Rydberg blockade on a 12-site fragment of the simple cubic lattice, at detuning Δ = 0

Among 12 atoms, the blockaded pairs are 1–2, 1–7, 2–3, 2–8, 3–9, 4–5, 4–7, 5–6, 5–8, 6–9, 7–8, 8–9, 8–10, 8–11, 10–12, 11–12. No such pair may be doubly excited. In units of half the Rabi frequency, H = −Σ σˣᵢ − Δk on the allowed configurations, where k counts excited atoms and Δ = 0. Bound the lowest energy E₀.

Bounds, including those on Hψ/ψ, ⟨k⟩ and the cliques' levels, are rounded outwards (lower ones down, upper ones up). Widths come from the printed bounds.

Keeping the blockade only inside the cliques {1,2}, {3,9}, {4,7}, {5,6}, {8,11}, {10,12} enlarges the space, which can only lower the energy. Each clique is then a superatom whose drive grows as √size, with lowest level −√2 > −1.415, so E₀ ≥ −6×1.415 = −8.49.

Off-diagonal elements are ≤ 0, so E₀ ≥ min Hψ/ψ for any ψ > 0 (Barta). The N(k) configurations with k excitations leave at most F(k) atoms free to be excited. Take ψ = 0.71ᵏ. Then Hψ/ψ (last column) is lowest for an excited set that leaves the most free:
k | N | such a set | its free atoms | F | −k/0.71 − 0.71F ≥
0 | 1 | {} | {1…12} | 12 | −8.52
1 | 12 | {1} | {3,4,5,6,8…12} | 9 | −7.8
2 | 50 | {10,11} | {1…7,9} | 8 | −8.5
3 | 94 | {1,3,4} | {6,8,10,11,12} | 5 | −7.78
4 | 80 | {1,3,4,6} | {8,10,11,12} | 4 | −8.48
5 | 27 | {1,3,4,6,8} | {12} | 1 | −7.76
6 | 3 | {1,3,4,6,8,12} | {} | 0 | −8.46
So this ψ gives E₀ ≥ −8.52. From above, ψ = 0.65ᵏ weights the rows by N×0.4225ᵏ ≈ 1, 5.07, 8.93, 7.09, 2.55, 0.363, 0.0171. The unrounded weights give ⟨k⟩ ≥ 2.250, so E₀ ≤ −(2/0.65)⟨k⟩ ≤ −6.92.

Now let ψ be any function of k. Barta gives E₀ ≥ −8.13 if every ratio r(k) = ψ(k+1)/ψ(k) has F(k)r(k) ≤ 8.13 − k/r(k−1). Rounding each down:
  r(0) = 8.13/12 → 0.677
  r(1) = (8.13 − 1/0.677)/9 → 0.739
  r(2) = (8.13 − 2/0.739)/8 → 0.677
  r(3) = (8.13 − 3/0.677)/5 → 0.739
  r(4) = (8.13 − 4/0.739)/4 → 0.679
  r(5) = (8.13 − 5/0.679)/1 → 0.766
and finally 8.13 − 6/0.766 ≈ 0.30 ≥ 0. This is a tridiagonal eigenproblem with squared off-diagonals (k+1)F(k) = 12, 18, 24, 20, 20, 6. Rayleigh's upper bound replaces F(k) by its mean (k+1)N(k+1)/N(k), giving 12, 2²×50/12 ≈ 16.7, 3²×94/50 ≈ 16.9, 4²×80/94 ≈ 13.6, 5²×27/80 ≈ 8.44, 6²×3/27 ≈ 4.00.

Barta's and Rayleigh's bounds, each optimized separately, with parameters counted after symmetry and widths relative to the 7.0624 that driving provably gains:
  ψ(k), from the two tridiagonal eigenvalues (6 parameters): [−8.1241, −6.9420], 17%
  a factor per excited atom (5 parameters): [−8.4853, −7.0130], 21%
  × a function of k (10 parameters): [−7.9211, −7.0207], 13%
  × a factor per free atom (15 parameters): [−7.2134, −7.0577], 2.2%
  × second-neighbour pair factors (19 parameters): [−7.1804, −7.0593], 1.7%
  eigenvector (all 267 configurations): [−7.0625, −7.0624]

Elsewhere ψ(k) gives [−2.62, −2.53] at Δ = −4, [−15.68, −14.09] at Δ = 2 and [−120.31, −120.20] at Δ = 20. For large Δ the ends approach −6Δ − 6/Δ and −6Δ − 4.00/Δ.